The Neumann gap of a polyomino of 24 squares

· · · · · A B · ·
· · · · · · C · ·
· · · · · D E · ·
· · · · · · F · ·
· G · H · I J K L
M N O P Q R · · ·
· S · T · U · · ·
· · · · · V W X ·

With ∂ψ/∂n = 0 on the boundary of these 24 unit squares, the continuum −∇² has λ₁ = 0. Bound λ₂. Does the Payne–Weinberger bound for convex regions survive?

Bounds are rounded outwards (lower ones down, upper ones up). Widths and ratios come from the printed bounds.

Let m be the mean of ψ on a square. Over adjacent pairs, Σ(m − m′)² ≤ ∫|∇ψ|², and the variance within the squares is at most ∫|∇ψ|²/π². Adding the variances between and within them gives 1/λ₂ ≤ 1/a + 1/π², where a is the gap of the squares' graph Laplacian.

The graph is a tree. Join every pair of squares by its path. By Cauchy–Schwarz, 24/a is at most the largest total length of the paths through one link.

link | smaller side | sizes | each side's summed distances to it | total length
IR | ABCDEFIJKL | 10, 14 | 30, 41 | 10×14 + 14×30 + 10×41 = 970
IJ | ABCDEFJKL | 9, 15 | 21, 55 | 9×15 + 15×21 + 9×55 = 945
QR | GHMNOPQST | 9, 15 | 22, 50 | 9×15 + 15×22 + 9×50 = 915
PQ | GHMNOPST | 8, 16 | 14, 65 | 8×16 + 16×14 + 8×65 = 872
FJ | ABCDEF | 6, 18 | 12, 73 | 6×18 + 18×12 + 6×73 = 762
EF | ABCDE | 5, 19 | 7, 91 | 5×19 + 19×7 + 5×91 = 683
OP | GMNOS | 5, 19 | 7, 83 | 5×19 + 19×7 + 5×83 = 643
NO | GMNS | 4, 20 | 3, 102 | 4×20 + 20×3 + 4×102 = 548
RU | UVWX | 4, 20 | 6, 71 | 4×20 + 20×6 + 4×71 = 484
CE | ABC | 3, 21 | 3, 111 | 3×21 + 21×3 + 3×111 = 459
UV | VWX | 3, 21 | 3, 91 | 3×21 + 21×3 + 3×91 = 399
BC | AB | 2, 22 | 1, 132 | 2×22 + 22×1 + 2×132 = 330
VW | WX | 2, 22 | 1, 112 | 2×22 + 22×1 + 2×112 = 290
JK | KL | 2, 22 | 1, 88 | 2×22 + 22×1 + 2×88 = 242
AB | A | 1, 23 | 0, 154 | 23 + 154 = 177
WX | X | 1, 23 | 0, 134 | 23 + 134 = 157
GN | G | 1, 23 | 0, 124 | 23 + 124 = 147
MN | M | 1, 23 | 0, 124 | 23 + 124 = 147
NS | S | 1, 23 | 0, 124 | 23 + 124 = 147
DE | D | 1, 23 | 0, 116 | 23 + 116 = 139
KL | L | 1, 23 | 0, 110 | 23 + 110 = 133
HP | H | 1, 23 | 0, 94 | 23 + 94 = 117
PT | T | 1, 23 | 0, 94 | 23 + 94 = 117

So a ≥ 12/485 and λ₂ ≥ 0.0246. The Laplacian has the diagonal (1, 2, 2, 1, 3, 2, 1, 1, 2, 3, 2, 1, 1, 4, 2, 4, 2, 3, 1, 1, 2, 2, 2, 1). With 0.0384 taken off it, the pivots are 0.962, 0.922, 0.877, 0.962, 0.781, 0.681, 0.962, 0.962, 1.96, 0.983, 0.945, −0.097, 0.962, 1.88, 1.43, 2.22, 1.51, 4.35, 0.149, 0.020, 1.15, 1.09, 1.04, 0.0042. Only L's is negative, so a > 0.0384 and λ₂ ≥ 0.0382. From above, try a bilinear ψ with these corner values:

  ·   ·   ·   ·   ·  22  22  21   ·   ·
  ·   ·   ·   ·   ·  22  21  20   ·   ·
  ·   ·   ·   ·   ·  16  17  18   ·   ·
  ·   ·   ·   ·   ·  17  15  14   ·   ·
  · −18 −18 −10 −11   3   7   9  10  10
−19 −18 −17 −12  −9  −1   3   8  10  10
−19 −18 −17 −12  −9  −3  −2   ·   ·   ·
  · −18 −18 −10 −11  −3  −3  −3  −3   ·
  ·   ·   ·   ·   ·  −3  −3  −3  −3   ·

Summed from A to X, ∫|∇ψ|² = (4 + 12 + 58 + 12 + 58 + 264 + 4 + 22 + 192 + 120 + 16 + 0 + 6 + 6 + 150 + 54 + 304 + 120 + 4 + 22 + 4 + 0 + 0 + 0)/6 = 716/3, ∫ψ² = (17032 + 15882 + 13024 + 9510 + 9244 + 4686 + 11344 + 3976 + 420 + 1698 + 3088 + 3600 + 12324 + 11028 + 7644 + 3996 + 1240 + 78 + 11344 + 3976 + 274 + 324 + 324 + 324)/36 = 36595/9 and ∫ψ = −5/4. Without its mean, ψ gives λ₂ ≤ 0.0587. On triangles of diameter h, Crouzeix–Raviart elements with Liu's correction, and conforming linear ones, give these lower and upper bounds:

h | edges | lower | upper | width/upper | time
1 | 169 | 0.0436 | 0.0592 | 26% | 20 ms
1/2 | 626 | 0.0474 | 0.0538 | 12% | 30 ms
1/4 | 2404 | 0.0491 | 0.0518 | 5.2% | 70 ms
1/8 | 9416 | 0.0498 | 0.0510 | 2.4% | 0.5 s (also bounding λ₃ to λ₆)

The farthest corners are 7 apart across and 6 in height. For a convex region, Payne and Weinberger would give λ₂ ≥ π²/85 = 0.116. Here that is false: it is 2.27 times the upper bound 0.0510, and the bilinear trial state already refutes it.